A sum of squares for two coupled anharmonic coordinates

(a) A particle in two dimensions has H = −∇² + V with V = 2x⁴ + 4xy + y² (ħ²/2m = 1). E₀ is its lowest energy. Enclose E₀ between a sum of squares and a Gaussian.
(b) As in (a), with V = 4x⁴ + 4xy + y².
(c) As in (a), with V = 9x⁴ + 4xy + y².

Bounds are rounded outwards (lower ones down, upper ones up). Gaps and percentages come from the rounded numbers as printed.

(a) For any real vector field W, H = ΣAᵢ†Aᵢ + U with Aᵢ = ∂ᵢ + Wᵢ and U = V + div W − |W|². So E₀ ≥ min U.

W = (11x/6 + 5y/6, 5x/6 + y/2) has div W = 7/3 and |W|² = 73x²/18 + 35xy/9 + 17y²/18, so
  U = 2x⁴ − 73x²/18 + xy/9 + y²/18 + 7/3
    = 2(x² − 19/18)² + (1/6)(x + y/3)² + y²/27 + 17/162
and E₀ ≥ 17/162 > 0.10.

Upper bound. Let ψ² be Gaussian with covariance C = [[α, κ], [κ, β]] and mean 0, so that its kinetic energy is tr C⁻¹/4. Here ⟨V⟩ = 6α² + 4κ + β. With α = 1/3, β = 1 and κ = −1/3, E₀ ≤ (9/8 + 3/8) + (2/3 − 4/3 + 1) = 11/6 < 1.84.

So 0.10 ≤ E₀ ≤ 1.84, a gap of 48% of the zero-point energy (3.62). Numerically (uncertified) E₀ ≈ 1.616. On the same scale the lower bound misses it by 42%, and the upper by 6.2%.

(b) W = (x/2, y/2) has div W = 1 and |W|² = x²/4 + y²/4, so
  U = 4x⁴ − x²/4 + 4xy + 3y²/4 + 1
    = 4(x² − 23/32)² + (11/2)(x + 4y/11)² + y²/44 − 273/256
and E₀ ≥ −273/256 > −1.07.

W = (x, 0) has div W = 1 and |W|² = x², so
  U = 4x⁴ − x² + 4xy + y² + 1
    = 4(x² − 5/8)² + 4(x + y/2)² − 9/16
and E₀ ≥ −9/16 > −0.57.

W = (11x/6 + 5y/6, 5x/6 + y/2) has div W = 7/3 and |W|² = 73x²/18 + 35xy/9 + 17y²/18, so
  U = 4x⁴ − 73x²/18 + xy/9 + y²/18 + 7/3
    = 4(x² − 19/36)² + (1/6)(x + y/3)² + y²/27 + 395/324
and E₀ ≥ 395/324 > 1.21.

Upper bound. Here ⟨V⟩ = 12α² + 4κ + β. With α = 1/4, β = 1 and κ = −1/4, E₀ ≤ (4/3 + 1/3) + (3/4 − 1 + 1) = 29/12 < 2.42.

So 1.21 ≤ E₀ ≤ 2.42, a gap of 37% of the zero-point energy (3.31). Numerically (uncertified) E₀ ≈ 2.306. On the same scale the lower bounds −1.07, −0.57 and 1.21 miss it by 102%, 87% and 33%, and the upper by 3.4%.

(c) W = (x/2, y/2) has div W = 1 and |W|² = x²/4 + y²/4, so
  U = 9x⁴ − x²/4 + 4xy + 3y²/4 + 1
    = 9(x² − 67/216)² + (16/3)(x + 3y/8)² + 695/5184
and E₀ ≥ 695/5184 > 0.13.

W = (3x/2, 0) has div W = 3/2 and |W|² = 9x²/4, so
  U = 9x⁴ − 9x²/4 + 4xy + y² + 3/2
    = 9(x² − 25/72)² + 4(x + y/2)² + 239/576
and E₀ ≥ 239/576 > 0.41.

W = (19x/8 + 5y/8, 5x/8 + 3y/4) has div W = 25/8 and |W|² = 193x²/32 + 125xy/32 + 61y²/64, so
  U = 9x⁴ − 193x²/32 + 3xy/32 + 3y²/64 + 25/8
    = 9(x² − 67/192)² + (1/4)(x + 3y/16)² + 39y²/1024 + 8311/4096
and E₀ ≥ 8311/4096 > 2.02.

Upper bound. Here ⟨V⟩ = 27α² + 4κ + β. With α = 1/6, β = 2/3 and κ = −1/12, E₀ ≤ (8/5 + 2/5) + (3/4 − 1/3 + 2/3) = 37/12 < 3.09.

So 2.02 ≤ E₀ ≤ 3.09, a gap of 31% of the zero-point energy (3.44). Numerically (uncertified) E₀ ≈ 2.998. On the same scale the lower bounds 0.13, 0.41 and 2.02 miss it by 83%, 75% and 28%, and the upper by 2.7%.